Ground-space overlaps and the gap of a 4-state chain with a matrix-product ground state

On an infinite chain with the states |0⟩, |1⟩, |2⟩, |3⟩, Ω has amplitudes ⋯A(s₁)A(s₂)⋯, where
A(0) = [[1,0], [0,2]]
A(1) = [[2,0], [0,2]]
A(2) = [[0,1], [1,0]]
A(3) = [[0,3], [0,0]]
In H = Σhᵢ, each h projects 2 adjacent sites on the kernel of their density matrix in Ω. Bound the bulk gap Δ.

All bounds are rounded outwards (lower ones down, upper ones up). Percentages come from the printed bounds.

The entries of A(s₁)A(s₂) give the 2-site states that occur in Ω:
(1,1): |00⟩ + 2|01⟩ + 2|10⟩ + 4|11⟩ + |22⟩ + 3|32⟩
(1,2): |02⟩ + 3|03⟩ + 2|12⟩ + 6|13⟩ + 2|20⟩ + 2|21⟩ + 6|30⟩ + 6|31⟩
(2,1): 2|02⟩ + 2|12⟩ + |20⟩ + 2|21⟩
(2,2): 4|00⟩ + 4|01⟩ + 4|10⟩ + 4|11⟩ + |22⟩ + 3|23⟩
They span 4 of 16 dimensions. Products of length 1 span all 2×2 matrices and 2 sites have exactly 4 zero-energy states. So on any longer stretch those differ only by their end indices, and Ω is the infinite chain's only one.

Lower bounds. Let εₘ be the least nonzero level of m consecutive terms with open ends. Terms more than 1 apart commute, so their products are ≥ 0, and ‖h‖ ≤ 1. Squaring the block and adding its translates, as Knabe did, then gives Δ ≥ (mεₘ − 1)/(m − 1). A semidefinite program also finds a γ for which H² − γH splits into positive m-term pieces and positive distant products, so Δ ≥ γ.
m | largest matrix | εₘ ≥ | Knabe | unknowns in the program | γ | seconds
2 | 32 | 0.5199 | 0.0398 | 37 | 0.0468 | 0.05
3 | 128 | 0.3260 | none | 901 | 0.0524 | 1
4 | 512 | 0.2314 | none | – | not run | 0.4

The transfer map E(X) = ΣA(s)XA(s)ᵀ is [[5,10], [1,8]] on X₁₁,X₂₂ and [[6,1], [1,6]] on X₁₂,X₂₁. From (x − 3)(x − 5)(x − 7)(x − 10) = 0 its top eigenvalue is λ = 10, with left eigenvector L = diag(1, 5) and right R = diag(2, 1). The next in modulus is 7, so the correlation length is 2.80.

Inner products of n-site ground states are entries of Eⁿ, here block by block:
E²: [[35,130], [13,74]]; [[37,12], [12,37]]
E³: [[305,1390], [139,722]]; [[234,109], [109,234]]
E⁴: [[2915,14170], [1417,7166]]; [[1513,888], [888,1513]]
They fix δ = ‖G_XY G_YZ − G_XYZ‖, where G projects on the zero-energy states of adjacent stretches X, Y, Z. Following Fannes, Nachtergaele and Werner, cover the chain by blocks XY of m terms, s = |X| = |Z| sites apart. Each is at least εₘ(1 − G), and those projectors add up to an operator with gap at least 1 − 2δ. Averaging over the s placements gives Δ ≥ (s/m)εₘ(1 − 2δ):
2+1+2 sites: δ ≤ 0.614, no bound
2+2+2 sites: δ ≤ 0.408, Δ ≥ (2/3)·0.3260·0.184 ≥ 0.0399
3+2+3 sites: δ ≤ 0.46, Δ ≥ (3/4)·0.2314·0.08 ≥ 0.0138
Nachtergaele's martingale method instead sorts an excitation by the leftmost site Z at which it leaves the ground space. If YZ has n sites and m terms, X is infinite and δ√n < 1, then Δ ≥ εₘ(1 − δ√n)²/m:
∞+2+1 sites: δ ≤ 0.386, δ√3 ≤ 0.669, Δ ≥ 0.5199·0.331²/2 ≥ 0.0284
∞+3+1 sites: δ ≤ 0.265, δ√4 ≤ 0.53, Δ ≥ 0.3260·0.47²/3 ≥ 0.0240
∞+4+1 sites: δ ≤ 0.185, δ√5 ≤ 0.414, Δ ≥ 0.2314·0.586²/4 ≥ 0.0198

One site has density matrix [[22,24,0,0], [24,28,0,0], [0,0,11,3], [0,0,3,9]]/70. A single mode Σₓe^(ikx)(Oₓ − ⟨O⟩)Ω is orthogonal to Ω, so Δ is at most its energy f/S, where f and S are the Fourier sums over all x of ⟨O₀†HOₓ⟩ and of the connected Cₓ = ⟨O₀†Oₓ⟩. The 9 best distinct bounds from the |s⟩⟨t|, with k the best multiple of π/2 or π/3 for each O:
O | ⟨O⟩ | C₀, C₁, C₂ | f | k | S | Δ ≤
|0⟩⟨2| | 0 | 11/70, 11/350, 11/500 | 0.208 − 0.0259 cos k | 0 | 11/30 | 0.497
|0⟩⟨3| | 0 | 9/70, 9/350, 27/1750 | 0.170 − 0.0184 cos k | 0 | 93/350 | 0.571
|1⟩⟨2| | 0 | 11/70, 11/175, 73/1750 | 0.165 + 0.00707 cos k | 0 | 191/350 | 0.316
|1⟩⟨3| | 0 | 9/70, 9/175, 27/875 | 0.135 + 0.0112 cos k | 0 | 141/350 | 0.363
|2⟩⟨0| | 0 | 11/35, 11/350, 11/500 | 0.3567 − 0.1489 cos k | 0 | 11/21 | 0.397
|2⟩⟨1| | 0 | 2/5, 11/175, 73/1750 | 0.4766 − 0.1147 cos k | 0 | 138/175 | 0.459
|3⟩⟨0| | 0 | 11/35, 9/350, 27/1750 | 0.362 − 0.152 cos k | 0 | 79/175 | 0.466
|3⟩⟨1| | 0 | 2/5, 9/175, 27/875 | 0.4805 − 0.1223 cos k | 0 | 118/175 | 0.532
|3⟩⟨2| | 3/70 | 761/4900, −9/4900, −27/49000 | 0.2188 − 0.08104 cos k | 0 | 0.1501 | 0.918
Optimizing a plane wave of one tensor that replaces the A's on 1, 2, 3, 4 sites (12, 48, 192, 768 parameters, 4 s) gives Δ ≤ 0.0562, 0.0562, 0.0562, 0.0562 at k = 0.

So 0.0524 ≤ Δ ≤ 0.0562, a width of 6.8% of the upper bound. Overlapping blocks reach 71% of the upper bound, and the martingale method 51%.